Two qubits with antisymmetric exchange, and two modes with transverse and anisotropic coupling

With Pauli matrices X, Y, Z and untruncated oscillators a and b, in units of a's quantum,
H = Z₁ + Z₂ − 0.25(X₁Z₂ − Z₁X₂) + a†a + 2b†b + 0.3(X₁ + X₂)(a + a†) + [(0.3(X₁ + X₂) − 0.15i(Y₁ + Y₂))b† + h.c.].
Bound the ground energy E from below, by sums of squares and by constraints on the ground state's moments.

Bounds are rounded outwards (lower ones down, upper ones up). Gaps and percentages come from the printed numbers.

H is real. A Ritz state with up to 6 quanta gives E ≤ −2.14435591, which is S ≈ 0.0828 below the uncoupled level at −2.0616. Dropping the squares A†A with A = 0.3(X₁ + X₂) + a and 2A†A with A = 0.15(X₁ + X₂) − 0.075i(Y₁ + Y₂) + b leaves −0.2925 + 0.955(Z₁ + Z₂) − 0.27X₁X₂ − 0.25(X₁Z₂ − Z₁X₂) − 0.0225Y₁Y₂, so E ≥ −2.2811, a gap of 1.7 S.

Any other squares A†A may be dropped too, if what remains acts on the qubits alone. Letting A combine a, a†, b, b† and qubit operators of the same symmetry gives −2.1456, closing 99% of that gap. Further terms in A, the best pair first, with the runners-up in brackets:
Z₁Z₂a and Z₁Z₂a†: −2.14462, 99.8% closed (in their place, the pair with Z₁a would reach about −2.14470 and that with Z₂a −2.14470).

Pruned and rounded, such a certificate is H = R + Σ Qᵢⱼvᵢ†vⱼ, with Q positive semidefinite and given by its lower triangle:
v = (X₁, iY₁, X₂, iY₂, a, a†, b, b†),
Q = [0.273; −0.254, 0.255; 0.271, −0.254, 0.273; −0.254, 0.253, −0.254, 0.255; 0.206, −0.101, 0.206, −0.101, 0.953; 0.094, −0.101, 0.094, −0.101, 0, 0.047; 0.266, −0.188, 0.266, −0.188, −0.018, 0.015, 1.991; 0.034, −0.038, 0.034, −0.038, −0.015, 0.018, 0, 0.009].
Expanding reproduces H's terms with oscillators, for example:
X₁a: 0.206 + 0.094 = 0.3
X₂a: 0.206 + 0.094 = 0.3
X₁b: 0.266 + 0.034 = 0.3
iY₁b: 0.188 − 0.038 = 0.15
X₂b: 0.266 + 0.034 = 0.3
iY₂b: 0.188 − 0.038 = 0.15
a†a: 0.953 + 0.047 = 1
b†b: 1.991 + 0.009 = 2
iY₁a: 0.101 − 0.101 = 0
iY₂a: 0.101 − 0.101 = 0
What remains is R = −1.112 + 0.492(Z₁ + Z₂) − 0.542X₁X₂ − 0.25(X₁Z₂ − Z₁X₂) − 0.506Y₁Y₂, whose lowest eigenvalue gives E ≥ −2.161. This short version closes 88% of the first gap.

Allowing every A that is linear in the oscillators is the same as minimizing ⟨H⟩ over moments of degree 2 with all ⟨A†A⟩ ≥ 0, and gives −2.1443587. An eigenstate also has ⟨[H, O]⟩ = 0.
A ground state has ⟨O†[H, O]⟩ ≥ 0 as well, since O cannot lower its energy. The cases that limit the fourth moments are
O = a²: ⟨0.6(X₁a†²a + X₂a†²a) + 2a†²a²⟩ ≤ 0.
O = ab: ⟨0.3(X₁a†b†a + X₂a†b†a + X₁a†b†b + X₂a†b†b) − 0.15i(Y₁a†b†a + Y₂a†b†a) + 3a†b†ab⟩ ≤ 0.
O = b²: ⟨0.6(X₁b†²b + X₂b†²b) − 0.3i(Y₁b†²b + Y₂b†²b) + 4b†²b²⟩ ≤ 0.

In the table O runs over the products whose commutator fits the degree, and ⟨Oᵢ†[H, Oⱼ]⟩ is a positive matrix.
constraints | moments | lower bound | gap/S | time
degree 2: squares | 125 | −2.1443587 | 3.4e-5 | 20 ms
and [H, O] | 125 | −2.1443578 | 2.3e-5 | 30 ms
and O†[H, O] | 125 | −2.1443578 | 2.3e-5 | 50 ms
degree 4: squares alone | 571 | −2.1443587 | 3.4e-5 | 0.4 s
and O†[H, O] for O = a², ab, b² | 571 | −2.14435618 | 3.3e-6 | 0.5 s
and [H, O] | 571 | −2.14435601 | 1.2e-6 | 0.7 s
and O†[H, O] | 571 | −2.14435597* | 7.2e-7 | 2 s
*Proved, but the solver was too inaccurate to tell whether these constraints give more.
Squares of degree 4 alone gain nothing, as their quartic terms cannot cancel. The solver's residuals are bounded with the ground state's ‖aᵏψ‖ ≤ 0.6ᵏ and ‖bᵏψ‖ ≤ 0.45ᵏ, which follow from taking those powers for O. Maximizing ⟨H⟩ under the last row's constraints gives E ≤ −2.1443558 with no trial state.

With ⟨H⟩ held below the Ritz bound, the sixth row encloses these moments of the equal mixture of ground states:
moment | first row's optimum (uncertified) | proved
⟨Z₁⟩ | −0.939 | [−0.9388, −0.9387]
⟨Z₂⟩ | −0.939 | [−0.9388, −0.9387]
⟨X₁Z₂⟩ | 0.238 | [0.2377, 0.2378]
⟨Z₁X₂⟩ | −0.238 | [−0.2378, −0.2377]
⟨X₁a⟩ | −0.128 | [−0.1278, −0.1277]
⟨X₂a⟩ | −0.128 | [−0.1278, −0.1277]
⟨X₁b⟩ | −0.054 | [−0.0540, −0.0539]
⟨iY₁b⟩ | 0.038 | [0.0381, 0.0382]
⟨X₂b⟩ | −0.054 | [−0.0540, −0.0539]